Temple's bound for an electron and 6 charges in a centred trigonal bipyramid

Centre 1 (charge 3) is at (0,0,0); centres 2–4 (charge −0.5) are at height z = 0, 2 from the z axis, at azimuths 0°, 120° and 240°; centre 5 (charge −0.5) is at (0,0,2); centre 6 (charge −0.5) is at (0,0,−2). They are held fixed. An electron in ℝ³, at distances r₁, …, r₆ from them, has H = −½Δ − 3/r₁ + 0.5/r₂ + … + 0.5/r₆ in atomic units. We enclose its ground energy E from a trial function's mean ⟨H⟩ and variance σ².

Bounds are rounded outwards (lower ones down, upper ones up), and gaps come from the printed numbers. Each basis's ⟨H⟩ and Eckart's numerator are rounded up, and ρ and Eckart's denominator down.

The point group D₃h makes the sites within {2–4} and {5,6} equivalent. The distances, which the sums use unrounded, are
site | to 1 | to 2 | to 3 | to 4 | to 5 | to 6 | others' charge/distance, summed | ⟨H⟩ in its 1s orbital
1 | 0 | 2 | 2 | 2 | 2 | 2 | −1.25 | −3.25
2 | 2 | 0 | 3.46 | 3.46 | 2.83 | 2.83 | 0.858 | –
5 | 2 | 2.83 | 2.83 | 2.83 | 0 | 4 | 0.845 | –

The ground state has no node, so the group leaves it unchanged, and all trial functions below are invariant too. If ρ is at most the next level of that symmetry, then ⟨(H−E)(H−ρ)⟩ ≥ 0, so E ≥ ⟨H⟩ − σ²/(ρ − ⟨H⟩) once ⟨H⟩ < ρ. Birman–Schwinger with N Sturmian shells on each of the 6 sites and a bounded tail certifies these floors under the first three such levels:
N | lowest | second | third | time
2 | −4.48 | −0.520 | −0.501 | 10 ms
4 | −3.97 | −0.228 | −0.182 | 30 ms
6 | −3.61 | −0.198 | −0.0928 | 40 ms
8 | −3.46 | −0.186 | −0.0562 | 0.1 s
12 | −3.34 | −0.165 | −0.0366 | 0.8 s
14 | −3.312 | −0.1563 | −0.03584 | 1.5 s
So take ρ = −0.157.

As a first trial function u, add up
e^(−0.6r₁²) + 10e^(−3r₁²) + 10e^(−20r₁²).
With T = −½Δ and V = T − H, normalized u has ⟨T⟩ = 4.81, ⟨V⟩ = 7.98, ‖Tu‖² = 79.0, 2⟨Tu,Vu⟩ = 183.5 and ⟨V²⟩ = 137.6. So ⟨H⟩ is in [−3.18, −3.17] and σ² = ‖Hu‖² − ⟨H⟩² ≈ 79.0 − 183.5 + 137.6 − 10.1, from unrounded integrals, is at most 23.1, which gives E ≥ −3.18 − 23.1/3.013 ≥ −10.9.

Now give each site Gaussians with exponents 0.15×2.5ʲ, j = 0–31 for s, 1–10 for p, 1–6 for d and 2–4 for f, and keep their combinations of that symmetry; the interval integrals take 6.6 s. Temple uses the Ritz vector, and Lehmann's bound is Temple's maximized over the basis, which grows in j or in angular momentum, whichever gives the smaller σ². The split is the percentage of σ² within 0.05 of a site, from 0.05 to 0.5, and beyond 0.5 (uncertified).
basis | size | ⟨H⟩ | σ² ≤ | split | Temple | Lehmann | its gap/(−E)
s, j≤3 | 12 | −2.681 | 18.3 | 40/53/7 | −9.94 | −4.31 | 50%
s, j≤6 | 21 | −3.230 | 16.8 | 88/12/<1 | −8.70 | −4.24 | 31%
s, j≤10 | 33 | −3.249 | 3.51 | 100/<1/<1 | −4.39 | −3.81 | 17%
s, j≤15 | 48 | −3.250 | 0.370 | 100/<1/<1 | −3.37 | −3.36 | 3.4%
s, j≤20 | 63 | −3.2500 | 0.0386 | 98/<1/2 | −3.263 | −3.263 | 0.40%
s, j≤25 | 78 | −3.25008 | 0.00455 | 84/3/13 | −3.2516 | −3.2516 | 0.047%
s, j≤31 | 96 | −3.250084 | 0.00101 | 27/16/57 | −3.25042 | −3.25038 | 0.0091%
sp, j≤31 | 116 | −3.250118 | 0.000681 | 37/10/53 | −3.25034 | −3.25033 | 0.0065%
spd, j≤31 | 140 | −3.250134 | 0.000489 | 52/9/39 | −3.25030 | −3.25029 | 0.0048%
spdf, j≤31 | 155 | −3.250139 | 0.000447 | 58/12/30 | −3.25029 | −3.25028 | 0.0043%
In the last row Temple's bound is 0.000447/3.09 ≈ 0.00014 under ⟨H⟩, and beats the Sturmian floor −3.312.

Raising the top exponent from 139698 to 1.4×10⁷ divides σ² by 9.6 and lifts Temple's bound by 0.11, while the unrounded ⟨H⟩ moves by 1×10⁻⁷. A missing cusp costs variance in proportion to (charge × ψ)² at the site. The best ψ has |ψ| = 2.9 at {1}, |ψ| = 0.0057 at {2–4} and |ψ| = 0.0056 at {5,6}, which, counting every site, predicts shares of 100%, <1% and <1%; within 0.05 of the sites, the row s, j≤15 has 100%, <1% and <1%. In the row s, j≤3, Lehmann's vector cuts Temple's error, measured from −3.250139, 6.3-fold although only 14% of it is the wanted state; 82% is the last row's second Ritz state, at −0.0904.

Leaving out some of the 155 functions moves the two unrounded bounds as follows:
left out | ⟨H⟩ rises by | Lehmann falls by
j>10 | 9.3×10⁻⁵ | 0.54
exponents up to 0.375 | 5.1×10⁻⁵ | 4.5×10⁻⁵
p | 9.6×10⁻⁶ | 2.6×10⁻⁵
d | 1.0×10⁻⁵ | 2.4×10⁻⁵
f | 4.4×10⁻⁶ | 1.3×10⁻⁵
those on {1} | 1.6 | 1.1
those on {2–4} | 9.2×10⁻⁶ | 3.9×10⁻⁵
those on {5,6} | 6.5×10⁻⁶ | 2.9×10⁻⁵

With ρ = −0.52 from N = 2, Temple's last gap would be 0.00016 in place of 0.00014. Lehmann's method with two levels under ρ = −0.0359 gives E ≥ −3.25027. Its floor for the second level of this symmetry is no better than the Sturmian one, which, with the second Ritz value, puts that level in [−0.157, −0.090], which is [3.093, 3.161] above E. By Eckart's inequality, at most (⟨H⟩ − E)/(ρ − E) ≤ 0.00014/3.09 ≤ 4.6×10⁻⁵ of the last Ritz vector's squared norm lies outside the true state. Altogether −3.25027 ≤ E ≤ −3.250139.